Classical Heisenberg spins on the hcp lattice, with J₁, J₁′ and J₂

The infinite hcp lattice consists of the integer points (x, y, z) with x − y ≡ 0 mod 3 for even z and x − y ≡ 1 mod 3 for odd z, with metric R² = x² + xy + y² + 2z². Each site has a classical unit vector S in three dimensions, and H = Σ J Sᵢ·Sⱼ, counting each pair once, with couplings labelled by symmetry class.

class | R² | example | pairs per site
1 | 3 | (0,0,0) to (1,1,0), Δz = 0 | 3
1′ | 3 | (0,0,0) to (1,0,1), Δz = ±1 | 3
2 | 6 | (0,0,0) to (0,2,1) | 3

Bound the ground-state energy per site, E₀, for (J₁, J₁′, J₂) = (3, 3, 2), (3, 2, 1), (4, 2, 1) and (5, −2, −4).

The Luttinger–Tisza method relaxes |S| = 1 on every site to ⟨|S|²⟩ = 1 on average. The energy is then a quadratic form in Fourier modes, so E₀ ≥ min λ(k), where λ is the lowest eigenvalue of Λ = ½ Σ J e^(ik·r), summed over the separations r from one sublattice to another. Here k·r = ux + vy + wz, and the sublattices are those of (0,0,0) and (1,0,1). The nonzero upper entries are
Λ₁₁ = Λ₂₂ = J₁(cos(2u−v) + cos(u+v) + cos(u−2v))
Λ₁₂ = (1/2)J₁′(e^(i(u+w)) + e^(i(u−w)) + e^(i(−v+w)) + e^(i(−v−w)) + e^(i(−u+v+w)) + e^(i(−u+v−w))) + (1/2)J₂(e^(i(2u−2v+w)) + e^(i(2u−2v−w)) + e^(i(2v+w)) + e^(i(2v−w)) + e^(i(−2u+w)) + e^(i(−2u−w)))

Symmetric points of the zone, with some exact eigenvalues, are:
k₁ = (0°, 0°, 0°): 3J₁ − 3J₁′ − 3J₂, 3J₁ + 3J₁′ + 3J₂
k₂ = (0°, 0°, 90°): 3J₁ (×2)
k₃ = (120°, 0°, 0°): −3J₁/2 (×2)
k₄ = (60°, −60°, 0°): J₁′ − J₁ − 3J₂, 3J₂ − J₁ − J₁′
k₅ = (120°, 0°, 90°): −3J₁/2 (×2)
k₆ = (120°, 60°, 90°): −J₁ (×2)

For (3, 3, 2), in terms of each class's mean C = ⟨Sᵢ·Sⱼ⟩, the energy per site is E = 9C₁ + 9C₁′ + 6C₂ ≥ −24. A squared sum of the spins a, b, c, … of a cluster is never negative, and averaging it over the cluster's symmetry images constrains these means. Brackets give the classes of its pairs.
On the regular octahedron a (0,0,0), b (1,1,0), c (−1,2,0), d (1,0,1), e (−1,1,1), f (0,2,1) [ab, ac, bc, de, df, ef in class 1; ad, ae, bd, bf, ce, cf in 1′; af, be, cd in 2], ⟨|a + b + c + d + e + f|²⟩ = 6 + 12C₁ + 12C₁′ + 6C₂, so L₁ = 1 + 2C₁ + 2C₁′ + C₂ ≥ 0. So E + 6 = (9/2)L₁ + (3/2)(1 + C₂) ≥ 0.
In floating point, λ = −6, 9, −9/2, −6, −9/2, −3 at the symmetric points. The least found is −6, at k₁ and k₄.
Collinear spins at azimuth k·r + φ on the site at r (one φ for each sublattice), with k = (0°, 0°, 0°), φ = (0°, 180°), all at polar angle 90° (as whenever none is given), have C = (1, −1, −1) and E = −6. So E₀ = −6. Relative to the size of the upper bound, the gaps were 300% (bonds) and 0 (squares). The lower bound used only ⟨|S|²⟩ = 1, so it holds for every mode. The uniform mode has eigenvalue 24, so at magnetization M, E ≥ −6 + 30M², and a field h ≥ 60, which adds −hM, saturates the spins.

For (3, 2, 1), E = 9C₁ + 6C₁′ + 3C₂ ≥ −18.
On the equilateral triangle a (0,0,0), b (1,1,0), c (−1,2,0) [all pairs in class 1], ⟨|a + b + c|²⟩ = 3 + 6C₁, so L₂ = 1 + 2C₁ ≥ 0. So E + 9/2 = 3L₁ + (3/2)L₂ ≥ 0.
Here λ = 0, 9, −9/2, −4, −9/2, −3 at the symmetric points. The least found is −9/2, at k₃ and k₅.
Coplanar spins with k = (120°, 0°, 0°), φ = (0°, 0°) have C = (−1/2, 0, 0) and E = −9/2. So E₀ = −9/2. The gaps were 300% (bonds) and 0 (squares).

For (4, 2, 1), E = 12C₁ + 6C₁′ + 3C₂ ≥ −21. Better, E + 6 = 3L₁ + 3L₂ ≥ 0.
Here λ = 3, 12, −6, −5, −6, −4 at the symmetric points. The least found is −6, at k₃ and k₅.
Coplanar spins with k = (120°, 0°, 0°), φ = (0°, 180°) have C = (−1/2, 0, 0) and E = −6. So E₀ = −6. The gaps were 250% (bonds) and 0 (squares).

For (5, −2, −4), E = 15C₁ − 6C₁′ − 12C₂ ≥ −33.
On the square a (0,0,0), b (1,1,0), c (−1,1,1), d (0,2,1) [ab, cd in 1; ac, bd in 1′; ad, bc in 2], ⟨|c + d − a − b|²⟩ = 4 + 4C₁ − 4C₁′ − 4C₂, so L₃ = 1 + C₁ − C₁′ − C₂ ≥ 0.
On the regular tetrahedron a (2,−1,0), b (0,0,0), c (1,1,0), d (1,0,1) [ab, ac, bc in 1; ad, bd, cd in 1′], ⟨|a + b + c + d|²⟩ = 4 + 6C₁ + 6C₁′, so L₄ = 2 + 3C₁ + 3C₁′ ≥ 0. So E + 15 = (21/2)L₃ + (3/2)L₄ + (3/2)(1 − C₂) ≥ 0.
Here λ = −3, 15, −15/2, −15, −15/2, −5 at the symmetric points. The least found is −15, at k₄.
Collinear spins with k = (60°, −60°, 0°), φ = (0°, 120°) have C = (−1/3, −1/3, 1) and E = −15. So E₀ = −15. The gaps were 120% (bonds) and 0 (squares).